A ground-state bootstrap for the XX ladder

Each cell n ∈ ℤ has two spins ½, with Pauli matrices (Xₙ, Yₙ, Zₙ) and (X′ₙ, Y′ₙ, Z′ₙ), and

H = Σₙ [XₙXₙ₊₁ + YₙYₙ₊₁ + X′ₙX′ₙ₊₁ + Y′ₙY′ₙ₊₁ + 0.75 (XₙX′ₙ + YₙY′ₙ)].

Without a trial state, bound ⟨Y′ₙY′ₙ₊₁⟩ and the energy per cell, e, in every translation-invariant ground state.

Bounds are rounded outwards (lower ones down, upper ones up). Widths and percentages come from the printed bounds.

A ground state is stationary and no local operator A can lower its energy, so ⟨[H, A]⟩ = 0 and ⟨A†[H, A]⟩ ≥ 0. For example,

[H, Xₙ] = 2i(−0.75ZₙY′ₙ − Yₙ₋₁Zₙ − ZₙYₙ₊₁),
[H, Zₙ] = 2i(0.75XₙY′ₙ − 0.75YₙX′ₙ − Xₙ₋₁Yₙ + Yₙ₋₁Xₙ + XₙYₙ₊₁ − YₙXₙ₊₁),
[H, X′ₙ] = 2i(−0.75YₙZ′ₙ − Y′ₙ₋₁Z′ₙ − Z′ₙY′ₙ₊₁),
[H, Z′ₙ] = 2i(−0.75XₙY′ₙ + 0.75YₙX′ₙ − X′ₙ₋₁Y′ₙ + Y′ₙ₋₁X′ₙ + X′ₙY′ₙ₊₁ − Y′ₙX′ₙ₊₁).

A semidefinite program over locally translation-invariant density matrices on five spins (ordered 1, 1′, 2, …) gives only ⟨Y′ₙY′ₙ₊₁⟩ ≤ 1. Each line adds one equation, or the real part of one inequality, rescaled and with its strings translated to the origin. It was picked for its gain and brevity, from up to 12 violated ones tried at that step. Its value at the previous optimum and the program's new bound follow. Any last steps that gained almost nothing are left out.
- A = X′₁: ⟨3Y₁Y′₁ + 8Y′₁Y′₂⟩ ≤ 0 (was 8.00), and now ⟨Y′ₙY′ₙ₊₁⟩ ≤ 0.376.
- A = 3X₁X′₁ + Z₁Z′₁: ⟨6Y′₁Y₂ − X₁X₂ − 10Y₁Y₂ − X′₁X′₂ − 10Y′₁Y′₂ + 6Y₁Y′₂⟩ ≥ 0 (was −12.00), and now ⟨Y′ₙY′ₙ₊₁⟩ ≤ 0.277.
- A = 3X′₁ − iZ′₁Y₂: ⟨3X₁X′₁ + 3Y₁Y′₁ + 4X₁X₂ − 9Y₁Y₂ + 4X′₁X′₂ + 40Y′₁Y′₂ − 12Y′₁Y₃⟩ ≤ 0 (was 13.34), and now ⟨Y′ₙY′ₙ₊₁⟩ ≤ 0.276.
- A = 3X′₁ + iY₁Z′₁: ⟨15Y₁Y′₁ + 12Y′₁Y₂ + 4X₁X₂ + 4X′₁X′₂ + 40Y′₁Y′₂ + 12Y₁Y′₂⟩ ≤ −9 (was −2.30), and now ⟨Y′ₙY′ₙ₊₁⟩ ≤ 0.188.

Starting afresh from e ≤ 3.722:
- A = Z′₁Z₂: ⟨3X₁X′₁ + 3Y₁Y′₁ + 4X₁X₂ + 4Y₁Y₂ + 4X′₁X′₂ + 4Y′₁Y′₂⟩ ≤ 0 (was 14.89), and now e ≤ 0.001.
The short conditions tried left ⟨Y′ₙY′ₙ₊₁⟩ ≥ −1 almost or wholly unchanged.

The state may be averaged over complex conjugation and over the Pauli strings that commute with H, which settles many equations. With the remaining ones that fit the window (for single strings A within it), and the inequalities of all A on k adjacent spins, the bounds are as follows. Widths are those of e, relative to the estimate |e| ≈ 3.19221 from the trial state below.

spins | k | equations | ⟨Y′ₙY′ₙ₊₁⟩ | e | width / |e| | time
4 | 1 | 0 | −1 to 0.376 | −4.273 to 0.001 | 134% | 0.05 s
5 | 2 | 6 | −1 to 0.144 | −3.669 to −0.499 | 99% | 0.2 s
6 | 3 | 24 | −0.929 to −0.085 | −3.437 to −1.348 | 65% | 3 s

A matrix-product state of bond dimension 32 has ⟨Y′ₙY′ₙ₊₁⟩ = −0.5603 and proves e ≤ −3.19221. On six spins:

conditions | ⟨Y′ₙY′ₙ₊₁⟩
equations only | −1 to 1
equations, k = 1 | −1 to 0.374
equations, k = 2 | −0.992 to 0.130
equations, k = 3 | −0.929 to −0.085
e ≤ −3.19221 only | −0.960 to −0.166
equations, k = 3, e ≤ −3.19221 | −0.864 to −0.304

On six spins positivity alone gives e ≥ −3.437, and commutators add nothing to these digits. Without a trial state, the best bounds are −0.929 ≤ ⟨Y′ₙY′ₙ₊₁⟩ ≤ −0.085 and −3.437 ≤ e ≤ −1.348. They come from the first table's row for six spins. The programs' certificates are not printed.